Local energies of the spin-(½, 1) Ising bond-alternating chain with a field along x and a staggered field along z

Each cell n ∈ ℤ has spins aₙ and bₙ of lengths ½ and 1 (ħ = 1), and

H = Σₙ [−aᶻₙbᶻₙ + 2 bᶻₙaᶻₙ₊₁ − 0.75 (aˣₙ + bˣₙ) + 0.25 aᶻₙ − 0.25 bᶻₙ].

Bound the ground-state energy per cell, e, by Barta's inequality with Jastrow functions.

Bounds are rounded outwards (lower ones down, upper ones and ⟨H⟩ up). Gaps come from the printed bounds.

No off-diagonal element in the z basis is positive. The ground state is then nonnegative, so for any ψ > 0, e is an average of the local energy Hψ/ψ per cell over configurations, and at least its minimum. For spins of length s and z component m, put ψ = φ Π √binomial(2s, s + m). A step from m to m ± 1 then contributes s ∓ m in place of a square root. A pattern lists the sites in the order a₁, b₁, a₂, … and repeats. In patterns, +, 0 and − are m = 1, 0 and −1.

For φ = 1 the local energy is −0.75 on ↑+, −1 on ↑0, −1.25 on ↑−, −2 on ↓+, −2.625 on ↑+↓− and −1.75 on ↑0↓−, and a search of all patterns finds nothing lower than −2.625.

For φ = Πₙ u^((bᶻₙ)²), lowering aᶻₙ multiplies φ by 1; lowering bᶻₙ, by u^(−2bᶻₙ + 1) (with the values before the move).

pattern | local energy | at u = 2
↑+ | −0.75u⁻¹ | −0.3750
↑0 | −0.25 − 0.75u | −1.7500
↑− | −0.5 − 0.75u⁻¹ | −0.8750
↓+ | −1.25 − 0.75u⁻¹ | −1.6250
↓0 | −0.5 − 0.75u | −2.0000
↑+↓0 | −1.25 − 0.375(u⁻¹ + u) | −2.1875
↑+↓− | −1.875 − 0.75u⁻¹ | −2.2500

Each piece of the local energy depends on at most two consecutive spins, so a configuration is a path through overlapping words, and the lowest is a cycle. The table shows a few, including the lowest from a search of them all, the pattern ↑+↓−, so e ≥ −2.25.

For φ = Πₙ u^(bᶻₙ) v^(2 aᶻₙbᶻₙ) w^((bᶻₙ)²) t^(2 bᶻₙaᶻₙ₊₁), lowering aᶻₙ multiplies φ by v^(−2bᶻₙ) t^(−2bᶻₙ₋₁); lowering bᶻₙ, by u⁻¹ v^(−2aᶻₙ) w^(−2bᶻₙ + 1) t^(−2aᶻₙ₊₁).

pattern | local energy | at u = 5/4, v = 4/3, w = 4/3, t = 3/5
↑+ | 0.375 − 0.75u⁻¹v⁻¹w⁻¹t⁻¹ − 0.375v⁻²t⁻² | −0.7734
↑0 | −0.25 − 0.375(u⁻¹v⁻¹wt⁻¹ + uvwt) | −1.2500
↑− | −0.125 − 0.375v²t² − 0.75uvw⁻¹t | −0.9275
↓+ | −0.875 − 0.75u⁻¹vw⁻¹t − 0.375v²t² | −1.4750
↑+↓0 | −0.875 − 0.375u⁻¹v⁻¹w⁻¹t − 0.1875(u⁻¹vwt⁻¹ + v⁻² + t² + uv⁻¹wt) | −1.7343
↑+↓− | −1.5 − 0.375(u⁻¹v⁻¹w⁻¹t + v⁻²t² + uv⁻¹w⁻¹t) | −1.8354
↑0↓0 | −0.375 − 0.1875(u⁻¹v⁻¹wt + u⁻¹vwt⁻¹ + uv⁻¹wt + uvwt⁻¹) | −1.7445
↑0↓− | −0.625 − 0.1875(u⁻¹v⁻¹wt + v⁻² + t² + uvwt⁻¹) − 0.375uv⁻¹w⁻¹t | −1.7406
↑−↓+ | 1.5 − 0.375(u⁻¹vw⁻¹t⁻¹ + v²t⁻² + uvw⁻¹t⁻¹) | −1.6331
↑0↓+↓0 | −5/12 − 0.125(u⁻¹v⁻¹wt + u⁻¹vwt⁻¹ + t² + v² + uv⁻¹wt + uvwt⁻¹) − 0.25u⁻¹vw⁻¹t | −1.7169

With words of three spins, the search finds no cycle below the pattern ↑+↓−, so e ≥ −1.8354.

A matrix-product state of bond dimension 16 gives e ≤ −1.7393. Each row below optimizes one factor for every product of z components of its type. Distances count places in the order above. The factors printed above were simplified, so a row of the same type can do better. A gap is the distance to −1.7393 as a fraction of |e| ≈ 1.7393.

products | factors | e ≥ | gap | some lowest patterns | ⟨H⟩ in ψ | time
one site | 3 | −2.223 | 28% | ↑+↓0, ↑+↓− | −0.981 | 0.01 s
pairs, distance ≤ 1 | 5 | −1.806 | 3.8% | ↑+↓0, ↑+↓−, ↑0↓0 | −1.607 | 0.02 s
pairs, distance ≤ 2 | 7 | −1.776 | 2.1% | ↓+, ↑+↓0, ↑+↓− | −1.649 | 0.04 s
pairs, distance ≤ 3 | 9 | −1.773 | 1.9% | ↓+, ↑+↑−, ↑+↓0 | −1.666 | 0.06 s
pairs, distance ≤ 4 | 11 | −1.769 | 1.7% | ↑+↓−, ↑+↓0↑+↓−, ↑+↓0↑+↓−↑0↓− | −1.670 | 0.2 s
pairs, distance ≤ 5 | 13 | −1.769 | 1.7% | ↑+↓0, ↑+↓−, ↑+↓0↑+↓− | not computed | 0.9 s
degree ≤ 4, distance ≤ 1 | 7 | −1.804 | 3.7% | ↑+↓0, ↑+↓−, ↑0↓0 | −1.594 | 0.02 s
degree ≤ 4, distance ≤ 2 | 17 | −1.756 | 0.96% | ↓+, ↑+↓0, ↑+↓− | −1.680 | 0.2 s

So local energies and that state give −1.756 ≤ e ≤ −1.7393. The lower bound comes from the optimized factors of the row “degree ≤ 4, distance ≤ 2”, by a separate certificate that is not printed. For comparison, locally translation-invariant density matrices on five spins give e ≥ −1.7416 (0.2 s), a gap of 0.0023, which is 7.3 times narrower than the 0.0167 of local energies. Altogether, with those density matrices, −1.7416 ≤ e ≤ −1.7393.